Seven strictly correlated electrons in a dome-shaped cloud with an exponential core

In continuous three-dimensional space, seven electrons have a density ρ that is the sum of a part ∝ exp(−2r), holding 1, and a part ∝ √(1 − r²/36) for r < 6, holding 6. Pairs at distance d repel with w = 1/d. V is the least mean repulsion of any plan, a joint distribution of the 7 positions with density ρ.

Bounds on V and on integrals are rounded outwards (lower ones down, upper ones up), and percentages come from the printed numbers unless stated otherwise. The tangent's constant term is rounded down.

For a closed-form bound, project each position stereographically to a unit vector X in four dimensions, with r = 3.4 on the equator. Then 1/d = cc′/|X − X′| for c² = 6.8/(11.56 + r²). By its tangent in |X − X′|² near 1.55², 1/|X − X′| is at least 0.6991 + 0.2685 X·X′. The pair sums are squares of Σc and ΣcX less self-terms, and a mean square is at least the squared mean. With ∫ρc ≥ 3.689, ∫ρc² ≤ 2.027 and |∫ρcX| ≥ 0.25, this gives V ≥ ½[0.6991(3.689² − 2.027) + 0.2685(0.25² − 2.027)] ≥ 3.78.

Upper bounds. The mean number N(r) within r is 1, 2, … at r = 1.84, 2.90, 3.65, 4.25, 4.77, 5.29. Cut ρ into 1400 thin shells of equal weight, deal them into 200 equally likely configurations, optimize each one's angles and rotate it at random. Placing electrons at N(r) = t, 1 + t, 2 + t, … for 0 < t < 1 gives V ≤ 3.8924, the zigzag t, 2 − t, 2 + t, 4 − t, 4 + t, … gives 3.8698, and annealing the deal gives 3.8662 (4 s).

Lower bounds. Suppose w ≥ g = u(r) + u(r′) + Σ_{l≤L} K_l(r, r′) P_l(cos θ) at all radii and mutual angles θ, where each kernel K_l is positive semidefinite. Summed over all pairs and self-pairs, its term is a sum of squared multipole moments, which average at least those of ρ (zero for l > 0). So V ≥ 6∫ρu + ½∬ρρK₀ − ½Σ∫ρK_l(r, r). A semidefinite program finds g in 18 radial splines, and interval arithmetic checks it everywhere, lowering it slightly where needed. Gaps to the best plan are relative to its repulsion:
L | unknowns | V ≥ | gap | time | g at r = r′ = 4
0 | 171 | 3.0605 | 21% | 6 s | 0.125
1 | 342 | 3.7877 | 2.0% | 9 s | 0.175 + 0.068 cos θ
2 | 513 | 3.8623 | 0.10% | 9 s | 0.189 + 0.089 cos θ + 0.025 P₂
3 | 684 | 3.8628 | 0.088% | 11 s | 0.191 + 0.092 cos θ + 0.028 P₂ + 0.002 P₃
4 | 855 | no gain | 0.088% | 12 s | 0.191 + 0.092 cos θ + 0.028 P₂ + 0.002 P₃
Terms of g under 0.0005 in size are left out.

So 3.8628 ≤ V ≤ 3.8662. What follows is uncertified. In the best plan, multipole fluctuations account for 25% of the unrounded gap (l = 1), 9% (l = 2) and 13% (l = 3). The rest is any other l, w − g on the plan's pairs, and discretization.

The bound's derivative approximates the Kantorovich potential v = δV/δρ; a trap −v would balance the repulsion. The last three columns are averages over the best plan, for an electron at r and for the count within r:
r | N(r) | ρ | v − v(5.8) | r² × outward force | distance to nearest neighbour | count's variance
0.73 | 0.20 | 0.085 | 0.777 | 0.04 | 3.6 | 0.16
1.3 | 0.58 | 0.035 | 0.717 | 0.22 | 3.4 | 0.24
2.1 | 1.21 | 0.015 | 0.590 | 0.81 | 3.4 | 0.17
2.8 | 1.88 | 0.011 | 0.463 | 1.45 | 3.6 | 0.48
3.3 | 2.49 | 0.0098 | 0.372 | 1.93 | 3.9 | 0.43
3.8 | 3.23 | 0.0089 | 0.286 | 2.40 | 4.1 | 0.38
4.1 | 3.74 | 0.0083 | 0.237 | 2.67 | 4.3 | 0.19
4.5 | 4.47 | 0.0075 | 0.175 | 3.01 | 4.6 | 0.47
4.8 | 5.05 | 0.0068 | 0.131 | 3.26 | 4.6 | 0.65
5.2 | 5.83 | 0.0056 | 0.0763 | 3.59 | 4.8 | 0.62
5.5 | 6.38 | 0.0045 | 0.0376 | 3.84 | 4.9 | 0.44
5.8 | 6.83 | 0.0029 | 0 | 4.07 | 4.9 | 0.14

How closely the rounded series for g follow w at r = r′ = 4:
θ | w | L = 1 | L = 2 | L = 3
15° | 0.958 | 0.241 | 0.297 | 0.307
30° | 0.483 | 0.234 | 0.282 | 0.289
45° | 0.327 | 0.223 | 0.258 | 0.263
60° | 0.250 | 0.209 | 0.230 | 0.233
75° | 0.205 | 0.193 | 0.202 | 0.203
90° | 0.177 | 0.175 | 0.177 | 0.177
105° | 0.158 | 0.157 | 0.156 | 0.157
120° | 0.144 | 0.141 | 0.141 | 0.142
150° | 0.129 | 0.116 | 0.128 | 0.128
180° | 0.125 | 0.107 | 0.125 | 0.125

Each program's dual is a relaxed pair distribution. In any plan 7 + 2⟨Σ_{i<j} P_l(cos θ)⟩ is a mean square, but these distributions need to keep it nonnegative only for l ≤ L:
l | L = 1 | L = 2 | L = 3 | plan
1 | 0.3 | 0.4 | 0.4 | 0.5
2 | −9 | 0.5 | 0.5 | 0.5
3 | 15 | −1.1 | 0.5 | 1.3
4 | 15 | 22 | 20 | 19
5 | 0.1 | 1.5 | 1.7 | 2.3
6 | 4 | 9 | 9 | 6

Some of the plan's configurations, as radii and angles from the outermost, with their repulsion before rounding:
4.9 at 0°, 4.7 at 94°, 4.2 at 91°, 4.1 at 91°, 3.5 at 88°, 3.3 at 178°, 0.54 at 41°: repulsion 3.89
5.3 at 0°, 5.0 at 99°, 4.4 at 94°, 4.0 at 91°, 3.3 at 86°, 2.8 at 177°, 0.90 at 40°: repulsion 3.88
5.5 at 0°, 5.3 at 105°, 4.3 at 93°, 4.3 at 93°, 2.9 at 82°, 2.5 at 175°, 1.2 at 46°: repulsion 3.87
5.7 at 0°, 5.4 at 111°, 4.6 at 97°, 4.1 at 91°, 2.8 at 78°, 2.3 at 174°, 1.5 at 49°: repulsion 3.86
5.9 at 0°, 5.3 at 116°, 4.9 at 105°, 3.8 at 88°, 2.9 at 77°, 1.9 at 172°, 1.7 at 49°: repulsion 3.84